BeB⁸⁺ at a bond length of 0.25: bounding the mean inverse distance from the nucleus of charge 4 from both sides by a moment bootstrap

An electron moves around two fixed nuclei on the z axis: A, of charge 5, at z = −0.125, and B, of charge 4, at z = 0.125. The boron nucleus is A, not B. The electron's distances are a from A and b from B. E is the ground-state energy. In atomic units, without the constant Coulomb energy between A and B,
  H = −∇²/2 + V, with V = −5/a − 4/b.
Take it as known from a trial state that E ≤ −28.4035. The trial state's other means are not bounds, however. The task is to bound the mean inverse distance from the nucleus of charge 4 in the exact state, without a basis set.

Use the prolate spheroidal coordinates λ = 4(a + b) and μ = 4(a − b), and let p = λ² − μ², so that λ ≥ 1, −1 ≤ μ ≤ 1 and V = 8μ/p − 72λ/p. The lowest state is unique and has no nodes, so it is a function of λ and μ. With Δ = ∇²,
  |∇λ|² = 64(λ² − 1)/p, |∇μ|² = 64(1 − μ²)/p, ∇λ·∇μ = 0, Δλ = 128λ/p, Δμ = −128μ/p.
The quantity to bound is the mean of O = 8λ/p + 8μ/p. In the trial state, which comes from a large variational calculation, this mean is about 4.85 (computed).

Let ψ be the lowest state, ⟨X⟩ the mean of X with weight |ψ|², and g = ∇ ln ψ. For any function f, ⟨f(H − E)⟩ = 0, which after integrating by parts reads
  ⟨f|g|²/2 + f(V − E) − Δf/4⟩ = 0.
For any vector field Y, integrating by parts gives
  ⟨Y·g + div Y/2⟩ = 0,
where div(h∇v) = ∇h·∇v + hΔv. Here Y and ∇f must stay bounded near the charges, have no jumps, and grow at most like a power, so that no boundary term is left. The bootstrap keeps a few of these identities, forgets that they come from a wave function, and allows any probability distribution of the configuration and of g that satisfies them. The bound is the most extreme mean of any allowed distribution. An identity that this distribution already satisfies can't improve it alone. One that it violates may not either, if other distributions tie with it. To prove a bound, add the identities with multipliers, so that f and Y become sums. Completing the square in g gives
  ⟨f(V − E) − Δf/4 + div Y/2 − |Y|²/(2f)⟩ ≤ 0, provided that f ≥ 0.
As f ≥ 0, this stays true with E raised to −28.4035. Call the function in these brackets U. Then if O + U ≥ C everywhere, ⟨O⟩ ≥ C, and if O − U ≤ C everywhere, ⟨O⟩ ≤ C. “Proved” means that this was verified rigorously for all configurations by Bernstein subdivision. Proved bounds are rounded outwards. Limits are for ε → 0⁺, and a vanishing probability can still add to a mean that is large there. The distributions are rounded, so they meet even the kept identities only to within about 3% of their terms.

Each round scans a list of 26 simple identities for single additions, taking each f with its matching Y. It also looks for groups, by adding all the identities up to some degree and, if they gain, dropping the least useful in turn. It sets aside additions that gain too little, are numerically doubtful, or would bring more than 6 new identities or 14 in all. Of the rest it keeps the one with the largest estimate of ln(old gap/new gap)/(n + 1), even if another has a better bound. Here n is the number of identities added, and the gap is to the trial state's mean of O. Any other additions shown are picked afterwards, and only if their bounds are worse and don't nearly tie. The tests on the distributions also come afterwards, and play no part in the choice.

First the lower bound. Start with (1) and (2):
  (1) f = 1: ⟨|g|²⟩/2 + 8⟨μ/p⟩ − 72⟨λ/p⟩ − E = 0.
  (2) Y = ∇λ: ⟨∇λ·g⟩ + 64⟨λ/p⟩ = 0.
These alone give nothing beyond the range of O itself (computed).

Round 1. Some of the candidate identities:
  (3) Y = λ∇μ: ⟨λ∇μ·g⟩ − 64⟨λμ/p⟩ = 0.
  (4) f = λ: ⟨λ|g|²⟩/2 − 32⟨λ/p⟩ − 72⟨λ²/p⟩ + 8⟨λμ/p⟩ − E⟨λ⟩ = 0.
  (5) Y = λ∇λ: ⟨λ∇λ·g⟩ + 96⟨λ²/p⟩ − 32⟨1/p⟩ = 0.
  (6) Y = ∇μ: ⟨∇μ·g⟩ − 64⟨μ/p⟩ = 0.
Adding identities to those kept so far would give (computed):
  (3): ⟨O⟩ ≥ 0.8
  (4) and (5): ⟨O⟩ ≥ 2.1
  (6): ⟨O⟩ ≥ 4.0
Keep (6). With f = 0.249 and Y = 0.156∇λ + 0.156∇μ, ⟨O⟩ ≥ 3.94 is proved.
The allowed distribution with the smallest ⟨O⟩ is about this one (computed), which no wave function has:
  probability 0.897 at λ = 3, μ = −1 (on the axis, 0.25 from A), with g = −0.627∇λ − 0.627∇μ
  probability 0.074 at λ = 1, μ = −0.5 (between A and B, 0.063 from A), with g = −0.627∇λ − 0.627∇μ
  probability 0.029 at λ = 1, μ = 0 (between A and B, in the midplane), with g = −0.627∇λ − 0.627∇μ
  probability 0.19ε at λ = 1 + ε, μ = 1 (at B), with g = −0.627∇λ − 0.627∇μ

Round 2. Some of the candidate identities, tested on this distribution with E = −28.4035:
  (7) f = μ: ⟨μ|g|²⟩/2 + 32⟨μ/p⟩ − 72⟨λμ/p⟩ + 8⟨μ²/p⟩ − E⟨μ⟩ = 0.
    Here the left side is −11.7 − 2.1 + 20.9 + 1.9 − 26.5 ≈ −17.5.
  (8) Y = μ∇λ: ⟨μ∇λ·g⟩ + 64⟨λμ/p⟩ = 0.
    Here the left side is 36.0 − 18.6 ≈ 17.4.
  (9) Y = μ∇μ: ⟨μ∇μ·g⟩ + 32⟨1/p⟩ − 96⟨μ²/p⟩ = 0.
    Here the left side is 1.5 + 10.7 − 22.3 ≈ −10.1.
  (4) as above.
    Here the left side is 35.1 − 17.9 − 88.7 − 2.3 + 79.4 ≈ 5.6.
  (5) as above.
    Here the left side is −108 + 118 − 11 ≈ −1.
  (3) as above.
    Here the left side is −4.1 + 18.6 ≈ 14.5.
  (10) Y = μ²∇μ: ⟨μ²∇μ·g⟩ + 64⟨μ/p⟩ − 128⟨μ³/p⟩ = 0.
    Here the left side is −0.74 − 4.25 + 3.77 ≈ −1.22.
  (11) f = λ²: ⟨λ²|g|²⟩/2 + 32⟨1/p⟩ − 96⟨λ²/p⟩ − 72⟨λ³/p⟩ + 8⟨λ²μ/p⟩ − E⟨λ²⟩ = 0.
    Here the left side is 103 + 11 − 118 − 234 − 8 + 232 ≈ −14.
  (12) Y = λ²∇λ: ⟨λ²∇λ·g⟩ + 128⟨λ³/p⟩ − 64⟨λ/p⟩ = 0.
    Here the left side is −324 + 416 − 36 ≈ 56.
Adding identities to those kept so far would give (computed):
  (3), (4), (5), (7), (8) and (9): ⟨O⟩ ≥ 4.57
  (7) and (8): no gain (meaning under about 1% of what is left to gain)
  (10): no gain
  (11) and (12): no gain
Keep (3), (4), (5), (7), (8) and (9). Leaving one of them out would give, for example (computed):
  (4), (5), (7), (8) and (9) alone: ⟨O⟩ ≥ 4.45
  (3), (4), (7), (8) and (9) alone: ⟨O⟩ ≥ 4.26
With f = 0.405 + 0.1062λ − 0.115μ and Y = (0.325 + 0.1λ − 0.12μ)∇λ + (0.024 + 0.08λ − 0.13μ)∇μ, ⟨O⟩ ≥ 4.56 is proved.
The allowed distribution with the smallest ⟨O⟩ is about this one (computed), which no wave function has:
  probability 0.51 at λ = 2, μ = 0.52 (0.19 from B), with g = −0.83∇λ − 0.21∇μ
  probability 0.28 at λ = 2.2, μ = −1 (on the axis, 0.15 from A), with g = −0.882∇λ − 0.438∇μ
  probability 0.21 at λ = 1.15, μ = −0.35 (0.10 from A), with g = −0.85∇λ − 0.285∇μ
  probability 0.24ε at λ = 1/ε + 1, μ = 0 (far away, in the midplane), with g = −0.942∇λ − 0.753∇μ

Round 3. Some of the candidate identities, tested on this distribution with E = −28.4035:
  (13) Y = λμ∇μ: ⟨λμ∇μ·g⟩ + 32⟨λ/p⟩ − 96⟨λμ²/p⟩ = 0.
    Here the left side is −0.3 + 20.3 − 24.9 ≈ −4.9.
  (14) Y = λ²∇μ: ⟨λ²∇μ·g⟩ − 64⟨λ²μ/p⟩ = 0.
    Here the left side is −9.07 + 9.57 ≈ 0.50.
  (15) Y = μ²∇λ: ⟨μ²∇λ·g⟩ + 64⟨λμ²/p⟩ = 0.
    Here the left side is −22.1 + 16.6 ≈ −5.5.
  (11) as above.
    Here the left side tends to +∞.
  (12) as above.
    Here the left side tends to −∞.
Adding identities to those kept so far would give (computed):
  (13): ⟨O⟩ ≥ 4.680
  (14): no gain
  (15): ⟨O⟩ ≥ 4.657
  (11) and (12): ⟨O⟩ ≥ 4.633
Keep (13). With f = 0.3636 + 0.17λ − 0.094μ and Y = (0.3135 + 0.16λ − 0.09μ)∇λ + (0.099 + 0.05λ − 0.07μ − 0.04λμ)∇μ, ⟨O⟩ ≥ 4.674 is proved.
The allowed distribution with the smallest ⟨O⟩ is about this one (computed), which no wave function has:
  probability 0.526 at λ = 1.99, μ = −0.67 (0.17 from A), with g = −0.905∇λ − 0.391∇μ
  probability 0.38 at λ = 1.41, μ = 0.3 (0.14 from B), with g = −0.89∇λ − 0.23∇μ
  probability 0.094 at λ = 3.15, μ = 1 (on the axis, 0.27 from B), with g = −0.904∇λ − 0.075∇μ
  probability 0.21ε at λ = 1/ε + 1, μ = 0 (far away, in the midplane), with g = −0.941∇λ − 0.294∇μ
  probability 0.096ε at λ = 1, μ = ε − 1 (at A), with g = −0.898∇λ − 0.413∇μ

Round 4. Some of the candidate identities, tested on this distribution with E = −28.4035:
  (15) as above.
    Here the left side is −18.0 + 15.4 ≈ −2.6.
  (16) f = λμ: ⟨λμ|g|²⟩/2 + 8⟨λμ²/p⟩ − 72⟨λ²μ/p⟩ − E⟨λμ⟩ = 0.
    Here the left side is −6.0 + 1.9 + 16.0 − 6.9 ≈ 5.0.
  (17) Y = λμ∇λ: ⟨λμ∇λ·g⟩ + 96⟨λ²μ/p⟩ − 32⟨μ/p⟩ = 0.
    Here the left side is 12.3 − 21.3 + 2.5 ≈ −6.5.
  (11) as above.
    Here the left side tends to +∞.
  (12) as above.
    Here the left side tends to −∞.
  (10) as above.
    Here the left side is −1.17 − 4.98 + 9.87 ≈ 3.72.
  (18) f = μ²: ⟨μ²|g|²⟩/2 − 32⟨1/p⟩ + 96⟨μ²/p⟩ − 72⟨λμ²/p⟩ + 8⟨μ³/p⟩ − E⟨μ²⟩ = 0.
    Here the left side is 8.3 − 13.1 + 13.8 − 17.3 − 0.6 + 10.3 ≈ 1.4.
Adding identities to those kept so far would give (computed):
  (15): ⟨O⟩ ≥ 4.688
  (16) and (17): ⟨O⟩ ≥ 4.693
  (11) and (12): ⟨O⟩ ≥ 4.716
  (10): ⟨O⟩ ≥ 4.774
  (15) and (18): ⟨O⟩ ≥ 4.696
Keep (10). With f = 0.2924 + 0.138λ − 0.2403μ and Y = (0.236 + 0.13λ − 0.226μ)∇λ + (−0.011 + 0.066λ − 0.063μ − 0.035λμ + 0.044μ²)∇μ, ⟨O⟩ ≥ 4.769 is proved.

Now the upper bound. Start with (1) and (2).
With f = 0.75 and Y = ∇λ, ⟨O⟩ ≤ 21.4 is proved.
The allowed distribution with the largest ⟨O⟩ is about this one (computed), which no wave function has:
  probability 1 at λ = 1/ε + 1, μ = 0 (far away, in the midplane), with g = −1.33∇λ
  probability 2.7ε at λ = 1 + ε, μ = 1 (at B), with g = −1.33∇λ

Round 1. Some of the candidate identities, tested on this distribution with E = −28.4035:
  (4) as above.
    Here the left side tends to +∞.
  (5) as above.
    Here the left side tends to −∞.
  (8) as above.
    Here the left side is 0 + 86.4 ≈ 86.4.
  (7) as above.
    Here the left side is 0 + 43.2 − 97.2 + 10.8 + 0 ≈ −43.2.
  (9) as above.
    Here the left side is 0 + 43 − 130 ≈ −87.
  (6) as above.
    Here the left side is 0 − 86.4 ≈ −86.4.
Adding identities to those kept so far would give (computed):
  (4) and (5): ⟨O⟩ ≤ 20.4
  (8): no gain
  (7) and (8): ⟨O⟩ ≤ 13.8
  (9): ⟨O⟩ ≤ 6.1
  (6): ⟨O⟩ ≤ 13.9
Keep (9). With f = 1 and Y = 0.95∇λ − 0.37μ∇μ, ⟨O⟩ ≤ 6.1 is proved.
The allowed distribution with the largest ⟨O⟩ is about this one (computed), which no wave function has:
  probability 0.6 at λ = 1.66, μ = 0.63 (0.13 from B), with g = −0.95∇λ + 0.23∇μ
  probability 0.4 at λ = 1.66, μ = −0.62 (0.13 from A), with g = −0.95∇λ − 0.23∇μ

Round 2. Some of the candidate identities, tested on this distribution with E = −28.4035:
  (4) as above.
    Here the left side is 36.3 − 22.5 − 83.9 + 0.7 + 47.1 ≈ −22.3.
  (5) as above.
    Here the left side is −75 + 112 − 14 ≈ 23.
  (13) as above.
    Here the left side is 3.9 + 22.5 − 26.4 ≈ 0.0.
  (6) as above.
    Here the left side is 0.73 − 3.56 ≈ −2.83.
  (11) as above.
    Here the left side is 60 + 14 − 112 − 139 + 1 + 78 ≈ −98.
  (3) as above.
    Here the left side is 1.21 − 5.91 ≈ −4.70.
Adding identities to those kept so far would give (computed):
  (4) and (5): no gain
  (13): no gain
  (6): ⟨O⟩ ≤ 6.02
  (4) and (11): ⟨O⟩ ≤ 5.39
  (3): ⟨O⟩ ≤ 6.03
Keep (4) and (11). Leaving one of them out would give, for example (computed):
  (11) alone: no gain
  (4) alone: no gain
With f = 1.091 − 0.078λ + 0.01λ² and Y = 0.91∇λ − 0.36μ∇μ, ⟨O⟩ ≤ 5.4 is proved.
The allowed distribution with the largest ⟨O⟩ is about this one (computed), which no wave function has:
  probability 0.38 at λ = 3.13, μ = 0.53 (0.33 from B), with g = −0.963∇λ + 0.2∇μ
  probability 0.32 at λ = 1.47, μ = 0.62 (0.11 from B), with g = −0.912∇λ + 0.22∇μ
  probability 0.3 at λ = 1.33, μ = −0.64 (0.086 from A), with g = −0.906∇λ − 0.23∇μ

Round 3. Some of the candidate identities, tested on this distribution with E = −28.4035:
  (6) as above.
    Here the left side is 0.011 + 0.538 ≈ 0.549.
  (18) as above.
    Here the left side is 7.1 − 14.1 + 16.4 − 18.5 − 0.07 + 10.0 ≈ 0.8.
  (15) as above.
    Here the left side is −14.8 + 16.5 ≈ 1.7.
  (17) as above.
    Here the left side is −38.7 + 19.1 + 0.3 ≈ −19.3.
  (8) as above.
    Here the left side is −12.7 + 2.7 ≈ −10.0.
Adding identities to those kept so far would give (computed):
  (6): ⟨O⟩ ≤ 5.38
  (15) and (18): ⟨O⟩ ≤ 5.25
  (17): ⟨O⟩ ≤ 5.38
  (8): ⟨O⟩ ≤ 5.37
Keep (15) and (18). Leaving one of them out would give, for example (computed):
  (18) alone: no gain
  (15) alone: no gain
With f = 1.0737 − 0.08λ + 0.01λ² + 0.072μ² and Y = (0.885 + 0.07μ²)∇λ − 0.29μ∇μ, ⟨O⟩ ≤ 5.27 is proved.
The allowed distribution with the largest ⟨O⟩ is about this one (computed), which no wave function has:
  probability 0.49 at λ = 1.47, μ = 0.37 (0.14 from B), with g = −0.906∇λ + 0.11∇μ
  probability 0.36 at λ = 3.16, μ = 0.66 (0.31 from B), with g = −0.962∇λ + 0.2∇μ
  probability 0.15 at λ = 1.29, μ = −0.84 (0.056 from A), with g = −0.9∇λ − 0.23∇μ

Round 4. Some of the candidate identities, tested on this distribution with E = −28.4035:
  (6) as above.
    Here the left side is 1.07 + 1.09 ≈ 2.16.
  (7) as above.
    Here the left side is 7.07 − 0.54 − 2.93 + 1.28 + 8.32 ≈ 13.20.
  (8) as above.
    Here the left side is −14.8 + 2.6 ≈ −12.2.
  (5) as above.
    Here the left side is −98 + 111 − 14 ≈ −1.
  (3) as above.
    Here the left side is 2.15 − 2.61 ≈ −0.46.
  (10) as above.
    Here the left side is −0.16 − 1.09 + 8.92 ≈ 7.67.
Adding identities to those kept so far would give (computed):
  (3), (5), (6), (7), (8) and (10): ⟨O⟩ ≤ 5.01
  (3): no gain
  (6): ⟨O⟩ ≤ 5.18
Keep (3), (5), (6), (7), (8) and (10). Leaving one of them out would give, for example (computed):
  (5), (6), (7), (8) and (10) alone: ⟨O⟩ ≤ 5.08
  (3), (5), (6), (7) and (8) alone: ⟨O⟩ ≤ 5.15
With f = 0.9303 − 0.147λ + 0.243μ + 0.0095λ² + 0.051μ² and Y = (0.742 − 0.07λ + 0.227μ + 0.056μ²)∇λ + (0.18 − 0.06λ − 0.203μ − 0.064μ²)∇μ, ⟨O⟩ ≤ 5.02 is proved.

Together, 4.769 ≤ ⟨O⟩ ≤ 5.02.